Boundary terms in a cluster bound for the Kondo lattice model on the zigzag ladder at n = 1/4

Spin-½ electrons move on an infinite one-dimensional lattice. Each site i also has a localized spin ½, labelled i′. The bonds are of two types:
  α (first neighbours): j–(j+1), with t = 1
  β (second neighbours): j–(j+2), with t = 0.5
Each site has four bonds.

  H = −Σ_bonds t T_ij + Σ_sites J_K S_i·S_i′,

with T_ij = Σ_σ (c†_iσ c_jσ + h.c.), n_i = n_i↑ + n_i↓ and S_i the spin at i. Here J_K = 2. There are n = 1/4 electrons per site, and e is the ground-state energy per site.

Take 4 consecutive sites, numbered 1 to 4. Which equalities between the means of equivalent operators raise its lower bound on e most, starting from equal weights?

Bounds are rounded outwards (lower ones down, upper ones up). Gaps and percentages come from the printed numbers.

Averaging a ground state over the lattice's symmetries keeps its energy and gives equivalent terms equal means. So if a cluster operator h has the same total coefficient, for each type of term, as one cell of H − μ Σ n_i, then e − 0.25μ = ⟨h⟩, which is at least the lowest level λ of h over all sectors of particle number and Sᶻ. Each bound has its own best μ, and a cluster's means refer to a mixture of the lowest states of h with the right density. The cluster has the bonds α 12 23 34, β 13 24. Equal weights give
  h = −(1/3)(T_12 + T_23 + T_34) − 0.25(T_13 + T_24) + 0.5(S_1·S_1′ + S_2·S_2′ + S_3·S_3′ + S_4·S_4′) − μ[0.25(n_1 + n_2 + n_3 + n_4)],
and e ≥ −1.0138 at μ ≈ −4.05. The largest sector has 346 states. Some of the means that should agree are (uncertified)
  S_1·S_1′ −0.087, S_2·S_2′ −0.192;
  T_12 0.454, T_23 0.622;
  n_1 0.173, n_2 0.327.

Upper bounds come from trial states. Uncorrelated sites, filled at random so as to minimize just the on-site terms, have energy −0.375. A Fermi sea among frozen local spins (a net spin of 0.42 per site) gives e ≤ −0.7493. Matrix-product states of bond dimension 16, 40 and 100 give e ≤ −0.8655, −0.8671 and −0.8674, the last with Sᶻ = 3/8 per cell. A gap is the distance from a lower bound to −0.8674, relative to the energy −0.375 + 0.8674 = 0.4924 gained over the uncorrelated sites.

If operators F and G are equivalent in the lattice, a multiple of F − G may be added to h, and the best one forces ⟨F⟩ = ⟨G⟩. Below, operators are averaged over the permutations generated by (1 4)(2 3). We write S_ij = ½ c†_i σ c_j + h.c. (σ being the Pauli matrices). For the five types of operator whose means disagree most, among simple ones on up to three orbitals, imposing just the most violated relation gives
  T_23 − T_12, with mean 0.168: e ≥ −0.9924;
  n_2 − n_1, with mean 0.154: e ≥ −0.9909;
  S_1′·S_12 − S_2′·S_23, with mean 0.125: e ≥ −1.0058;
  S_1·S_1′ − S_2·S_2′, with mean 0.105: e ≥ −1.0011;
  S_1′·S_13 − S_2′·S_24, with mean 0.052: e ≥ −1.0119.
Each step below makes such trials and keeps the best, reoptimizing all coefficients.
step | F | G | ⟨F⟩, ⟨G⟩ before | both after | lower bound | its rise as a share of the starting gap
1 | n_2 | n_1 | 0.327, 0.173 | 0.250 | −0.9909 | 16%
2 | S_2·S_2′ | S_1·S_1′ | −0.133, −0.149 | −0.140 | −0.9899 | 0.7%
3 | S_1′·S_12 | S_2′·S_12 | −0.209, −0.222 | −0.214 | −0.9892 | 0.5%
4 | S_1′·S_13 | S_2′·S_24 | −0.204, −0.221 | −0.211 | −0.9880 | 0.8%
5 | S_2′·S_34 | S_1′·S_23 | −0.145, −0.154 | −0.151 | −0.9874 | 0.4%

Steps 3, 4 and 5 bring in operators that h did not contain. Rounded to three decimals, the final certificate, at μ = −3.942, adds to h
  0.837(n_2 − n_1) + 1.004(S_2·S_2′ − S_1·S_1′) + 0.233(S_1′·S_12 − S_2′·S_12) + 0.283(S_1′·S_13 − S_2′·S_24) + 0.122(S_2′·S_34 − S_1′·S_23).
With 0, 1, 2, … electrons the lowest levels are about 0.000, −0.002, 0.28, 0.82, 1.40, 2.20, 3.17, 5.42, 7.88. The proved minimum gives e ≥ −0.0019 − 3.942 × 0.25 = −0.9874.

Optimizing the weights of H's terms imposes 3 relations and gives −0.9898. Whole families (on any orbitals, primed or not), with d_i = n_i↑ n_i↓, P_ij = c†_i↑ c†_i↓ c_j↓ c_j↑ + h.c., X_ij = Σ_σ (c†_iσ c_jσ + h.c.) n_i,−σ, Y_ij = Σ_σ (c†_iσ c_jσ + h.c.)(n_i,−σ − n_j,−σ)² and R_kij = c†_k↑ c†_k↓ (c_i↓ c_j↑ + c_j↓ c_i↑) + h.c., add to that:
family | more relations | lower bound | share of that gap closed
+ S_i·S_j | 5 | −0.9874 | 2.0%
+ S_k·S_ij | 5 | −0.9874 | 2.0%
+ n_k S_i·S_j | 14 | −0.9882 | 1.3%
+ the families on up to two orbitals together | 16 | −0.9874 | 2.0%
+ the families on up to three orbitals together | 52 | −0.9874 | 2.0%
The single families' largest mismatches at the optimized weights are S_1′·S_2 −0.071 against S_1·S_2′ −0.081; S_1′·S_23 −0.144 against S_2′·S_34 −0.156; n_1 S_1′·S_2′ 0.057 against n_2 S_1′·S_2′ 0.055.
The families d_i, n_i n_j, P_ij, X_ij, Y_ij, n_i d_j, d_i d_j, n_k T_ij, R_kij, d_k T_ij and d_k S_i·S_j, with 28 relations in all, gain next to nothing alone and have no row. The last row took <0.1 s from a warm start, and the five chosen relations reach 100% of its gain over their starting point.

The gap 0.1200 of the best bound splits among the terms of H by the difference of their uncertified means:
term | coefficient per site | mean in the bound | in the best trial state | part of the gap
S_i·S_i′ | 2 | −0.139 | −0.140 | −0.002
T_ij on α bonds | −1 | 0.473 | 0.428 | 0.045
T_ij on β bonds | −0.5 | 0.473 | 0.320 | 0.077

Result: −0.9874 ≤ e ≤ −0.8674, a gap of 24%. The lower bound comes from step 5, as worked above. The best mean-field energy found, −0.7493, is too high by 0.1181 to 0.2381.